A sum of squares for the Ising model in a tilted field on an infinite chain of period two

Each site has a spin ½ with Pauli matrices X, Y, Z, and a string is a product of these. H is the sum of h over all shifts of the site numbers by multiples of 2. Enclose the ground-state energy per cell, e₀, for
  (a) h = −2Z₁Z₂ − 4Z₂Z₃ − 2X₁ − 2X₂ − Z₁ − 2Z₂
  (b) h = 2Z₁Z₂ + 2Z₂Z₃ − 5X₁ − 4X₂ − Z₁ − Z₂
  (c) h = −2Z₁Z₂ − 2Z₂Z₃ − 4X₁ − X₂ − Z₁ − 2Z₂

Bounds are rounded outwards (lower ones down, upper ones up). Unless stated otherwise, percentages come from the rounded numbers as printed.

(a) Giving each term its own lowest eigenvalue, e₀ ≥ −13. The aim is to write the energy as a constant plus squares A†A, whose means cannot be negative. H is unchanged by shifts. Average the ground state over them, and write ≃ between operators that then have equal means. In A†A, two strings with real coefficients leave a cross term only if they commute, and a relative factor i reverses that. Take
  A₁ = 5 − 4Z₂Z₃ − 2X₃ − Z₃ + iY₂
    A₁†A₁ = 47 − 40Z₂Z₃ − 20X₃ − 10Z₃ + 8Z₂ − 8X₂Z₃ ≃ 47 − 40Z₂Z₃ − 20X₁ − 10Z₁ + 8Z₂ − 8X₂Z₃
  A₂ = 5 − 5Z₁Z₂ − X₁ + iY₂
    A₂†A₂ = 52 − 50Z₁Z₂ − 10X₁ − 10Z₁X₂
  A₃ = 5 − Z₁Z₂ − 2Z₂Z₃ − 6X₂ − 5iY₂
    A₃†A₃ = 91 − 10Z₁Z₂ − 20Z₂Z₃ − 60X₂ + 4Z₁Z₃ + 10Z₁X₂ + 20X₂Z₃ − 60Z₂
Let W = 5A₁†A₁ + 2A₂†A₂ + 2A₃†A₃, and compare it with the energy term by term:
operator | coefficient in W | in 60h
Z₁Z₂ | 2·(−50) + 2·(−10) = −120 | −120
Z₂Z₃ | 5·(−40) + 2·(−20) = −240 | −240
X₁ | 5·(−20) + 2·(−10) = −120 | −120
X₂ | 2·(−60) = −120 | −120
Z₁ | 5·(−10) = −50 | −60
Z₂ | 5·8 + 2·(−60) = −80 | −120
X₂Z₃ | 5·(−8) + 2·20 = 0 | 0
Z₁X₂ | 2·(−10) + 2·10 = 0 | 0
Z₁Z₃ | 2·4 = 8 | 0
1 | 5·47 + 2·52 + 2·91 = 521 | 0
So 60h ≃ W − 521 − 10Z₁ − 40Z₂ − 8Z₁Z₃. As ⟨W⟩ ≥ 0 and no string's mean exceeds 1 in size, e₀ ≥ (−521 − 10 − 40 − 8)/60 = −9.65.

For an upper bound, take these blocks side by side (unnormalized, with Z = 1 on ↑), repeated every two sites:
  7|↑⟩ + |↓⟩ on site 1, with ⟨X₁⟩ = 7/25, ⟨Z₁⟩ = 24/25
  7|↑⟩ + |↓⟩ on site 2, with ⟨X₂⟩ = 7/25, ⟨Z₂⟩ = 24/25
A term's mean is the product of its parts' means in the blocks. This gives ⟨h⟩ = −2·(24/25)·(24/25) − 4·(24/25)·(24/25) − 2·(7/25) − 2·(7/25) − 24/25 − 2·(24/25) = −9.5296.

Hence −9.65 ≤ e₀ ≤ −9.5296, a gap of 1.3% of the trial energy's depth below the spectrum's mean (at 0). A ring of 12 sites gives −9.540 (uncertified). Of the unrounded lower bound's slack in that ring, in shares rounded to add up, the squares in turn hold 30%, 13%, 19%, and the leftover terms 38%.

(b) Term by term, e₀ ≥ −15. Average as before. Take
  A₁ = 6 + 3Z₂Z₃ − 6X₂ − Z₂ − iZ₂Y₃
    A₁†A₁ = 83 + 36Z₂Z₃ − 72X₂ − 12Z₂ − 6Z₃ − 6X₃ + 12Y₂Y₃ ≃ 83 + 36Z₂Z₃ − 72X₂ − 12Z₂ − 6Z₁ − 6X₁ + 12Y₂Y₃
  A₂ = 6 + 3Z₃Z₄ − 6X₃ − Z₃ + iY₂Z₃
    A₂†A₂ = 83 + 36Z₃Z₄ − 72X₃ − 12Z₃ − 6Z₄ − 12Y₂Y₃ ≃ 83 + 36Z₁Z₂ − 72X₁ − 12Z₁ − 6Z₂ − 12Y₂Y₃
Let W = A₁†A₁ + A₂†A₂:
operator | in W | in 18h
Z₁Z₂ | 36 | 36
Z₂Z₃ | 36 | 36
X₁ | −6 − 72 = −78 | −90
X₂ | −72 | −72
Z₁ | −6 − 12 = −18 | −18
Z₂ | −12 − 6 = −18 | −18
Y₂Y₃ | 12 − 12 = 0 | 0
1 | 83 + 83 = 166 | 0
So 18h ≃ W − 166 − 12X₁. Thus e₀ ≥ (−166 − 12)/18 = −89/9 ≥ −9.8889.

For an upper bound, start from the state with X₁ = X₂ = 1, repeated every two sites. With c = cos θ and s = sin θ, U = exp(iθG/2) has U†PU = cP + i·sPG if P anticommutes with G. Apply U, with all its repeats, in turn for
  G = Z₂Y₃, c₁ = 40/41, s₁ = −9/41
  G = Y₁Z₂, c₂ = 40/41, s₂ = −9/41
  G = Y₂, c₃ = 40/41, s₃ = 9/41
Only products of the fixed strings have nonzero means in the starting state, so ⟨Z₁Z₂⟩ = c₁s₂c₃ = −14400/68921, ⟨Z₂Z₃⟩ = s₁c₂c₃ = −14400/68921, ⟨X₁⟩ = c₁c₂ = 1600/1681, ⟨X₂⟩ = c₁c₂c₃ = 64000/68921, ⟨Z₁⟩ = 0, ⟨Z₂⟩ = c₁c₂s₃ = 14400/68921. This gives ⟨h⟩ = 2·(−14400/68921) + 2·(−14400/68921) − 5·(1600/1681) − 4·(64000/68921) − 14400/68921 ≤ −9.5181.

Hence −9.8889 ≤ e₀ ≤ −9.5181, a gap of 3.9% of the trial energy's depth below the spectrum's mean (at 0). A ring of 12 sites gives −9.553. The squares hold 39%, 51%, and the leftover terms 10%.

(c) Term by term, e₀ ≥ −12. Average as before. Take
  A₁ = 3 − Z₂Z₃ − 2X₃ − Z₃
    A₁² = 15 − 6Z₂Z₃ − 12X₃ − 6Z₃ + 2Z₂ ≃ 15 − 6Z₂Z₃ − 12X₁ − 6Z₁ + 2Z₂
  A₂ = 2 − 4Z₁Z₂ + 2Z₁ + iZ₁Y₂
    A₂†A₂ = 25 − 16Z₁Z₂ + 8Z₁ − 16Z₂ − 8X₂
Let W = 8A₁² + 3A₂†A₂:
operator | in W | in 24h
Z₁Z₂ | 3·(−16) = −48 | −48
Z₂Z₃ | 8·(−6) = −48 | −48
X₁ | 8·(−12) = −96 | −96
X₂ | 3·(−8) = −24 | −24
Z₁ | 8·(−6) + 3·8 = −24 | −24
Z₂ | 8·2 + 3·(−16) = −32 | −48
1 | 8·15 + 3·25 = 195 | 0
So 24h ≃ W − 195 − 16Z₂. Thus e₀ ≥ (−195 − 16)/24 = −211/24 ≥ −8.7917.

For an upper bound, take these blocks side by side, repeated every two sites:
  3|↑⟩ + |↓⟩ on site 1, with ⟨X₁⟩ = 3/5, ⟨Z₁⟩ = 4/5
  7|↑⟩ + |↓⟩ on site 2, with ⟨X₂⟩ = 7/25, ⟨Z₂⟩ = 24/25
This gives ⟨h⟩ = −2·(4/5)·(24/25) − 2·(24/25)·(4/5) − 4·(3/5) − 7/25 − 4/5 − 2·(24/25) = −8.472.

Hence −8.7917 ≤ e₀ ≤ −8.472, a gap of 3.8% of the trial energy's depth below the spectrum's mean (at 0). A ring of 12 sites gives −8.508. The squares hold 19%, 76%, and the leftover terms 5%.